Anticommutation bounds for the XY model on a 10-site fragment of the face-centred cubic lattice

With Pauli matrices X, Y, Z on 10 sites, H is the sum of
3XᵢXⱼ + YᵢYⱼ on i–j = 1–4, 1–6, 1–8, 2–4, 2–5, 2–6, 2–7, 2–9, 3–5, 3–7, 3–10, 4–6, 4–8, 4–9, 5–7, 5–9, 5–10, 6–8, 6–9, 7–9, 7–10
Bound its lowest eigenvalue E₀.

Bounds, including those on the stars' eigenvalues, are rounded outwards (lower ones down, upper ones up). Percentages come from the printed bounds.

The 42 terms alone give E₀ ≥ −21×3 − 21×1 = −84. If strings P anticommute in pairs, (Σ cP)² = Σ c². Split H into such groups, and add up their minima:
  3X₁X₄ + Y₄Y₉ ≥ −√10
  Y₁Y₄ + 3X₁X₆ ≥ −√10
  Y₁Y₆ + 3X₄X₆ ≥ −√10
  3X₁X₈ + Y₆Y₈ ≥ −√10
  Y₁Y₈ + 3X₄X₈ ≥ −√10
  3X₂X₄ + Y₄Y₈ ≥ −√10
  Y₂Y₄ + 3X₂X₇ ≥ −√10
  3X₂X₅ + Y₃Y₅ ≥ −√10
  Y₂Y₅ + 3X₅X₉ ≥ −√10
  3X₂X₆ + Y₄Y₆ ≥ −√10
  Y₂Y₆ + 3X₆X₈ ≥ −√10
  Y₂Y₇ + 3X₃X₇ ≥ −√10
  3X₂X₉ + Y₆Y₉ ≥ −√10
  Y₂Y₉ + 3X₆X₉ ≥ −√10
  3X₃X₅ + Y₅Y₇ ≥ −√10
  Y₃Y₇ + 3X₇X₉ ≥ −√10
  3X₃X₁₀ + Y₅Y₁₀ ≥ −√10
  Y₃Y₁₀ + 3X₇X₁₀ ≥ −√10
  3X₄X₉ + Y₅Y₉ ≥ −√10
  3X₅X₇ + Y₇Y₉ ≥ −√10
  3X₅X₁₀ + Y₇Y₁₀ ≥ −√10
So E₀ ≥ −21×√10 ≥ −66.408.

Or split H into stars, each with half of each of one site's bonds. Their lowest eigenvalues are at least −4.646 for {1,3,8,10} and −7.608 for {2,4,5,6,7,9}, so E₀ ≥ −64.232.

From above, take a stabilizer state with X₁X₄ = X₁X₆ = X₂X₄ = X₂X₅ = X₂X₇ = X₃X₅ = X₄X₈ = X₄X₉ = X₅X₁₀ = −1. Then X₂X₆ = X₁X₄·X₁X₆·X₂X₄ = −1, X₃X₇ = X₂X₅·X₂X₇·X₃X₅ = −1, X₅X₉ = X₂X₄·X₂X₅·X₄X₉ = −1, X₆X₈ = X₁X₄·X₁X₆·X₄X₈ = −1, X₆X₉ = X₁X₄·X₁X₆·X₄X₉ = −1, X₇X₉ = X₂X₄·X₂X₇·X₄X₉ = −1, X₇X₁₀ = X₂X₅·X₂X₇·X₅X₁₀ = −1, X₁X₈ = X₁X₄·X₄X₈ = +1 (frustrated), X₂X₉ = X₂X₄·X₄X₉ = +1 (frustrated), X₃X₁₀ = X₃X₅·X₅X₁₀ = +1 (frustrated), X₄X₆ = X₁X₄·X₁X₆ = +1 (frustrated) and X₅X₇ = X₂X₅·X₂X₇ = +1 (frustrated). The other 21 terms average 0, as each anticommutes with one of these (Y₁Y₄ with X₁X₆, Y₁Y₆ with X₁X₄, Y₁Y₈ with X₁X₄, Y₂Y₄ with X₁X₄, Y₂Y₅ with X₂X₄, Y₂Y₆ with X₁X₆, Y₂Y₇ with X₂X₄, Y₂Y₉ with X₂X₄, …). So E₀ ≤ −16×3 + 5×3 = −33.

Diagonalization certifies −33.96671 ≤ E₀ ≤ −33.96670. Relative to that upper bound, the groups are 95.5% off, the stars 89% and the stabilizer state 2.8%. A moment bound minimizes ⟨H⟩ requiring only ⟨O†O⟩ ≥ 0, for O in the span of 1 and:
  the 30 single Paulis (27 moments after symmetry): E₀ ≥ −44.001, 30% off
  the 42 terms, knowing only which anticommute (Lovász): E₀ ≥ −66.408, 95.5% off
  the terms, with their true products (81 moments): E₀ ≥ −34.726, 2.2% off
  + all strings on a site or bond (246 moments, 0.3 s): E₀ ≥ −34.119, 0.45% off
  + products of touching terms (407 moments, 3 s): E₀ ≥ −33.9699, 0.0094% off
  + products of any two terms (1186 moments, 180 s): E₀ ≥ −33.9668, <0.001% off

Uncertified means of each type of term:
term | Lovász | last relaxation | a ground state
XX | −0.949 | −0.510 | −0.510
YY | −0.316 | −0.086 | −0.086